An SU(N) antiferromagnet on a graph of seven sites and eleven bonds

Each site has one of N colours A, B, …, and Pᵢⱼ swaps two sites. Enclose the lowest eigenvalue E₀ of
  (a) H = P₁₂ + P₁₃ + 3P₂₃ + P₂₄ + P₃₄ + P₃₅ + 3P₃₆ + P₄₆ + 3P₄₇ + P₅₆ + P₆₇, with N = 3
  (b) H = 3P₁₂ + P₁₃ + P₂₃ + 3P₂₄ + 2P₃₄ + 2P₃₅ + P₃₆ + P₄₆ + P₄₇ + P₅₆ + 2P₆₇, with N = 4
  (c) H = 4P₁₂ + P₁₃ + 3P₂₃ + P₂₄ + 4P₃₄ + 3P₃₅ + 3P₃₆ + 3P₄₆ + 3P₄₇ + P₅₆ + 3P₆₇, with N = 3

Bounds are rounded outwards (lower ones down, upper ones up). Percentages come from the rounded numbers as printed.

(a) Each swap is ±1, so E₀ ≥ −17. A group of sites is classified by Young diagrams of at most N rows, written by their row lengths. The sum of the swaps of a new site with the group equals the content of the new box, its column minus its row (Jucys and Murphy). Too few colours forbid the lowest contents. The swaps of two new sites with a group add up to their two contents minus their own swap, which must be 1 if their boxes share a row and −1 if they share a column. Split H into the left sides of
  P₁₂ + P₂₃ + P₂₄ ≥ −2: site 2's box has content at least 1 − N = −2
  (1/2)(P₃₄ + P₃₆ + P₄₇ + P₆₇) ≥ −1: adding 3 and 7 to {4, 6} gives at least 1 − 2 − 1 from (1, 1), −1 + 0 − 1 from (2)
  (1/2)(P₁₃ + P₂₃ + P₃₆) ≥ −1: site 3's box has content at least −2
  (1/2)(P₂₃ + P₃₅ + P₃₆) ≥ −1: site 3's box has content at least −2
  (1/2)(P₁₃ + P₂₃ + P₃₄ + P₃₅ + P₃₆) ≥ −1: site 3's box has content at least −2
  (1/2)(P₃₆ + P₄₆ + P₅₆) ≥ −1: site 6's box has content at least −2
  (1/2)(P₃₆ + P₄₆ + P₅₆ + P₆₇) ≥ −1: site 6's box has content at least −2
  (1/2)P₂₃ + (5/2)P₄₇ ≥ −3
The shared terms add up: 1/2 + 1 + 1/2 + 1/2 + 1/2 = 3 for P₂₃; 5/2 + 1/2 = 3 for P₄₇; 1/2 + 1/2 = 1 for P₃₄, P₆₇, P₁₃, P₃₅, P₄₆, P₅₆; 1/2 + 1/2 + 1/2 + 1/2 + 1/2 + 1/2 = 3 for P₃₆. So E₀ ≥ −11.

For an upper bound, take the antisymmetric states of colours ABC on sites 1, 2 and 3; ABC on sites 4, 6 and 7; C on site 5. A swap is −1 within a group, and between groups its mean is the chance that the two colours agree. So ⟨H⟩ = −1 − 1 + 3·(−1) + 1/3 + 1/3 + 1/3 + 3·(1/3) − 1 + 3·(−1) + 1/3 − 1 = −23/3 ≤ −7.6666.

Hence −11 ≤ E₀ ≤ −7.6666, a gap of 25% of the trial energy's depth below the spectrum's mean (at 17/3). Numerically (uncertified) E₀ ≈ −9.2738, so the lower bound has 52% of the slack.

(b) Each swap is ±1, so E₀ ≥ −18. Split H into the left sides of
  P₁₃ + P₂₃ + P₃₄ + P₃₅ + P₃₆ ≥ −3: site 3's box has content at least −3
  P₂₄ + P₃₄ + P₄₆ + P₄₇ ≥ −3: site 4's box has content at least −3
  3P₁₂ + 2P₂₄ + P₃₅ + P₅₆ + 2P₆₇ ≥ −9
Here 2 + 1 = 3 for P₂₄; 1 + 1 = 2 for P₃₅, P₃₄. So E₀ ≥ −15.

For an upper bound, take the antisymmetric states of colours ABCD on sites 1, 2, 3 and 4; ABC on sites 5, 6 and 7. So ⟨H⟩ = 3·(−1) − 1 − 1 + 3·(−1) + 2·(−1) + 2·(1/4) + 1/4 + 1/4 + 1/4 − 1 + 2·(−1) = −47/4 = −11.75.

Hence −15 ≤ E₀ ≤ −11.75, a gap of 20% of the trial energy's depth below the spectrum's mean (at 9/2).

(c) Each swap is ±1, so E₀ ≥ −29. Split H into the left sides of
  P₁₂ + P₂₃ + P₂₄ ≥ −2: site 2's box has content at least −2
  (1/2)(P₃₄ + P₃₅ + P₄₆ + P₅₆) ≥ −1: adding 3 and 6 to {4, 5} gives at least 1 − 2 − 1 from (1, 1), −1 + 0 − 1 from (2)
  (7/4)(P₃₄ + P₃₆ + P₄₇ + P₆₇) ≥ −7/2: adding 3 and 7 to {4, 6} gives at least 1 − 2 − 1 from (1, 1), −1 + 0 − 1 from (2)
  P₁₃ + P₂₃ + P₃₅ ≥ −2: site 3's box has content at least −2
  (1/2)(P₂₃ + P₃₄ + P₃₅) ≥ −1: site 3's box has content at least −2
  (1/2)(P₂₃ + P₃₅ + P₃₆) ≥ −1: site 3's box has content at least −2
  (5/4)(P₃₄ + P₄₆ + P₄₇) ≥ −5/2: site 4's box has content at least −2
  (3/4)(P₃₆ + P₄₆ + P₆₇) ≥ −3/2: site 6's box has content at least −2
  (1/2)(P₄₆ + P₅₆ + P₆₇) ≥ −1: site 6's box has content at least −2
  3P₁₂ + (1/2)P₃₅ ≥ −7/2
Here 3 + 1 = 4 for P₁₂; 1/2 + 1/2 + 1 + 1/2 + 1/2 = 3 for P₃₅; 1 + 1 + 1/2 + 1/2 = 3 for P₂₃; 1/2 + 7/4 + 1/2 + 5/4 = 4 for P₃₄; 1/2 + 5/4 + 3/4 + 1/2 = 3 for P₄₆; 1/2 + 1/2 = 1 for P₅₆; 7/4 + 1/2 + 3/4 = 3 for P₃₆; 7/4 + 5/4 = 3 for P₄₇; 7/4 + 3/4 + 1/2 = 3 for P₆₇. So E₀ ≥ −19.

For an upper bound, take the antisymmetric states of colours ABC on sites 1, 2 and 3; ABC on sites 4, 6 and 7; A on site 5. So ⟨H⟩ = 4·(−1) − 1 + 3·(−1) + 1/3 + 4·(1/3) + 3·(1/3) + 3·(1/3) + 3·(−1) + 3·(−1) + 1/3 + 3·(−1) = −13.

Hence −19 ≤ E₀ ≤ −13, a gap of 26% of the trial energy's depth below the spectrum's mean (at 29/3). Numerically E₀ ≈ −15.7620, so the lower bound has 54% of the slack.